⁹²Ru in the p1/2–g9/2 shell model with a Gaussian force, spin 2

⁹²Ru is modelled as six protons and ten neutrons outside an inert ⁷⁶Sr core, in the finite basis of the orbits 1p1/2 and 0g9/2 at ε = 0 and 0.9 MeV. They interact only through the force v exp(−r₁₂²/b²), for oscillator orbitals of length b, with v = −36, −24, −6 and 15 MeV in triplet-even, singlet-even, triplet-odd and singlet-odd states. Bound E, the lowest of the 242 levels with spin I = 2 and either parity.

After allowing for any numerical error, bounds are rounded outwards (lower ones down, upper ones up). Gaps come from the printed numbers.

Diagonal elements of the interaction V, in MeV:
p1/2–p1/2, J = 0, 1: −0.88, −1.56
p1/2–g9/2, J = 4, 5: −1.30, −0.78 (T = 0) and −0.21, −0.54 (T = 1)
g9/2–g9/2, J = 0…9: −1.52, −0.67, −0.82, −0.63, −0.45, −0.57, −0.30, −0.74, −0.27, −2.03
Between J = 0 pairs in p1/2, g9/2, V ≈ [−0.88, −0.36; −0.36, −1.52].

Average over all determinants of protons (p1/2)² (g9/2)⁴, neutrons (p1/2)² (g9/2)⁸. Pair counts times means of the unrounded V, isospin 0 then 1, are 3·(−1.56217) + 3·(−0.88147) for p1/2–p1/2, 12·(−1.01486) + 36·(−0.39328) for p1/2–g9/2 and 17.6·(−1.13190) + 48.4·(−0.40216) for g9/2–g9/2. With Σε = 10.8, this centroid, taken without regard to spin, is −62.25.

H is the sum over 120 pairs of V + (ε₁ + ε₂)/15, whose lowest eigenvalues, with their (J, T), are at least −1.909 (9⁺, 0), −1.690 (1⁺, 0), −1.585 (0⁺, 1), −1.240 (4⁻, 0) and −0.722 (5⁻, 0). So E ≥ 120·(−1.909) ≥ −229.08. By Yang's bound one pair state holds at most 16·10/(2·24) = 10/3 pairs, so filling the multiplets gives E ≥ (190/3)·(−1.909) + 10·(−1.690) + 10·(−1.585) + 30·(−1.240) + (20/3)·(−0.722) ≥ −195.67.

Minimizing ⟨H⟩ over two-body density matrices that obey necessary conditions gives a lower bound. Coupled to good angular momentum, the matrix has 18 entries, with ⟨I²⟩ = 6 (which fixes the spin only on average) and ⟨T²⟩ ≥ 6. D, Q and G require ⟨O†O⟩ ≥ 0 for O = aa, a†a† and a†a, and T1 and T2 require ⟨O†O + OO†⟩ ≥ 0 for a†a†a† and a†a†a, in blocks labelled by the rank, parity and isospin of O. Where a row's optimum clearly violates a block not yet imposed, one is named. The last row gives up isospin averaging, to fix exactly Z = 6 valence protons.
conditions | blocks, largest size | E ≥ | gap | violated eigenvalue | time
D | 14, 2 | −184.29 | 3062% | G(1⁺, 0): −27 | 10 ms
DQ | 28, 2 | −85.78 | 510% | G(1⁺, 0): −2.3 | 20 ms
DG | 38, 2 | −70.85 | 123% | Q(1⁺, 0): −0.11 | 20 ms
DQG | 52, 2 | −69.53 | 89% | T2(3/2⁺, 1/2): −0.20 | 30 ms
+T1 | 93, 5 | −69.48 | 87% | T2(11/2⁺, 1/2): −0.15 | 50 ms
+T2 | 140, 16 | −67.24 | 29% | – | 0.1 s
+sharp Z | 156, 32 | −66.70 | 15% | – | 0.3 s
From above, diagonalization in the better parity sector (1,838 states, 0.3 s) gives −66.11. So −66.70 ≤ E ≤ −66.11 MeV, with the lower bound from the +sharp Z row, whose own certificate isn't printed. Gaps to that upper bound are shares of 3.86 MeV, the trial state's gain below the centroid.

In the trial state, the DQG certificate's squares make up its gap of 3.42 MeV (G 73%, Q 27%). Of its 24 G blocks, these matter most. Listed, from unrounded values, are the lowest eigenvalue at the DQ optimum, the MeV lost if the block is dropped, its squares' value in the trial state, and the main transitions in its leading square.
block | eigenvalue | loss | value | transitions
(1⁺, 1) | −0.54 | 1.5 | 1.60 | 83% g9/2→g9/2, 17% p1/2→p1/2
(3⁺, 0) | −0.80 | 0.61 | 0.41 | 100% g9/2→g9/2
(5⁻, 0) | −1.34 | 0.26 | 0.06 | 96% g9/2→p1/2, 4% p1/2→g9/2
(7⁺, 0) | −0.78 | 0.075 | 0.37 | 100% g9/2→g9/2
(0⁺, 1) | 0.15 | 0.042 | 0.02 | 100% p1/2→p1/2
(1⁺, 0) | −2.25 | 0.041 | 0.01 | 65% p1/2→p1/2, 35% g9/2→g9/2
(9⁺, 0) | −0.77 | 0.040 | 0.04 | 100% g9/2→g9/2

The orbits' occupations (uncertified), and the number of pairs in the fullest J = 0 isotriplet:
optimum | p1/2 | g9/2 | pairs
DQ | 2.50 | 13.50 | 17.12
DQG | 3.89 | 12.11 | 3.62
+T1 | 3.86 | 12.14 | 3.63
+T2 | 3.89 | 12.11 | 3.05
diagonalization | 3.96 | 12.04 | 3.00

With ⟨H⟩ ≤ −66.1 (just above the upper bound) added, the last rung proves that the lowest state has, on average, 3.34 to 4.00 nucleons in p1/2 and 11.99 to 12.66 in g9/2.